Weighted clusters for a compass-type model on a four-coordinated tetragonal net, K = (1, 1)

Spins 1/2 with Pauli matrices σ = (X, Y, Z) sit on an infinite four-coordinated tetragonal net. Its 3D cell has four sites (A1 to A4), and A3(0,0,1) is A3 shifted by (0,0,1) cells. Each cell's eight bonds form two symmetry classes:
class 1, K₁ = 1: x-bonds A1–A3, A1–A3(0,0,1), A2–A4, A2–A4(0,0,1) (making chains)
class 2, K₂ = 1: y-bonds A1–A2, A3–A4(1,−1,−1); z-bonds A1–A4(0,−1,2), A2–A3(−1,0,−1) (making chains)
H = Σ K σᵞᵢσᵞⱼ counts each bond once. Here γ is the bond's own axis. Bound the ground-state energy per site, e.

Bounds are rounded outwards (lower ones down, upper ones up). Gaps and percentages come from the printed numbers.

Let k₁, k₂ be the means of ⟨σᵞσᵞ⟩ over each class. Then e = k₁ + k₂. A symmetry that permutes the bonds' axes permutes X, Y and Z with them, by a rotation that includes time reversal if the permutation is odd. A site's half of its bonds splits by axis into anticommuting sums, with norms (1, 0.5, 0.5) at A1. Their squares add, so e ≥ −√(1² + 0.5² + 0.5²) ≥ −1.2248.

Any state bounds e from above. These repeat a unit along the given cell vectors, perhaps with commuting or disjoint gates on top, so that interval arithmetic can evaluate them on the infinite lattice.
optimized unit | repeated by | e ≤
four unentangled spins | (1,0,0) (0,1,0) (0,0,1) | −1 + 10⁻⁶
four spins with 8 commuting gates exp(−iθSᶻSᶻ), one a bond, in local axes | (1,0,0) (0,1,0) (0,0,1) | −1.1211
one 16-site cluster | (1,1,1) (1,−1,0) (0,0,2) | −1.0615
one 16-site cluster joined by four 4-site gates | (1,1,1) (1,−1,0) (0,0,2) | −1.1079

For Anderson's cluster bound, spread one cell's total couplings, 4 for k₁ and 4 for k₂, over the matching terms in a cluster, to make an operator W. Averaged over its symmetry copies, ⟨W⟩ = 4e in the ground state, so e ≥ λ/4 for its lowest eigenvalue λ. The weights can be tuned, and other terms added with weights that cancel over equivalent places, since neither changes that average. These are four of 34 clusters tried with tuned weights, each the best trade-off of bound and simplicity in its size range, except IV, picked as a weaker contrast:
I, A1 with its four neighbours: A1, A3, A3(0,0,1), A2, A4(0,−1,2)
II, a class-1 bond with its six neighbours: A1, A3, A1(0,0,−1), A3(0,0,1), A2, A2(1,0,1), A4(1,−1,−1), A4(0,−1,2)
III, A1 with its four neighbours and six further sites: A1, A3, A3(0,0,1), A2, A4(0,−1,2), A1(0,0,1), A1(0,0,−1), A2(1,0,1), A4(1,−1,0), A2(1,0,2), A4(1,−1,−1)
IV, A1 with its four neighbours and six further sites: A1, A3, A3(0,0,1), A2, A4(0,−1,2), A1(0,0,1), A1(0,0,−1), A4(0,0,1), A2(0,−1,1), A2(0,0,1), A4(0,−1,1)

The table has certified lower bounds on e, with the number of free weights in brackets. The gap is from a row's best bound to the best trial state's energy, relative to that energy's magnitude, 1.1211.
cluster | sites | bonds by class | equal weights | tuned weights | added pair terms | added four-site terms | gap | seconds
I | 5 | 2+2 | −1.2248 | none free | −1.2248 (1) | none free | 9.2% | <0.1
II | 8 | 3+4 | −1.1848 | −1.1627 (2) | −1.1627 (14) | not run | 3.7% | 0.2
III | 11 | 4+6 | −1.1686 | −1.1442 (3) | −1.1442 (43) | not run | 2.1% | 6
IV | 11 | 8+4 | −1.3475 | −1.2248 (4) | −1.1535 (36) | not run | 2.9% | 11
On III, tuned weights close 51% of the gap from −1.1686 and added pair terms none.

Number the sites of III from 1 to 11. Each row's terms share its weight evenly.
for | terms | equal weight | mean in a ground state of that W | tuned weight
k₁ | 1–2, 1–3 | 2 | −0.783 | 3.6
k₁ | 2–7, 3–6 | 2 | −0.878 | 0.4
k₂ | 1–4, 1–5 | 4/3 | −0.352 | 2
k₂ | 2–8, 3–9 | 4/3 | −0.331 | 1
k₂ | 2–11, 3–10 | 4/3 | −0.331 | 1
Equal weights let k₁ be −0.878 on 2–7 but −0.783 on the equivalent 1–2. Tuning gives these two terms the weights 0.20 and 1.8, and both means become −0.828 in a mixture of the tuned W's lowest states. With these rounded weights, interval Cholesky factorization proves W ≥ −4.5766, so e ≥ −1.1442.

So −1.1442 ≤ e ≤ −1.1211, which is 0.1211 to 0.1442 below the unentangled state's −1. Diagonalizing 16 sites with periods (1,0,0) (0,1,2) (0,1,−2) gives an uncertified −1.1274.
uncertified mean | optimum of cluster III | best trial state | difference × coefficient in e
k₁ | −0.8279 | −0.8866 | −0.0587
k₂ | −0.3163 | −0.2345 | 0.0818
The last column adds up to 0.0231, which is cluster III's gap.

Retuning cluster III, without added terms, at other values of K₂ gives these bounds, beside its uncertified means:
K₂ | e ≥ | k₁ | k₂
0.25 | −1.0080 | −0.99 | −0.06
0.5 | −1.0327 | −0.96 | −0.14
0.75 | −1.0771 | −0.91 | −0.22
1.25 | −1.2350 | −0.72 | −0.41
1.5 | −1.3473 | −0.62 | −0.49
2 | −1.6181 | −0.45 | −0.59
Used as a trial state at another K₂, the original ground state has energy e + (k₂)(K₂ − 1), which can't be below that row's bound. Since e ≤ −1.1211, K₂ = 1.5 gives k₂ ≥ (−1.3473 + 1.1211)/0.5 ≥ −0.453 and K₂ = 0.5 gives k₂ ≤ (−1.0327 + 1.1211)/(−0.5) ≤ −0.176.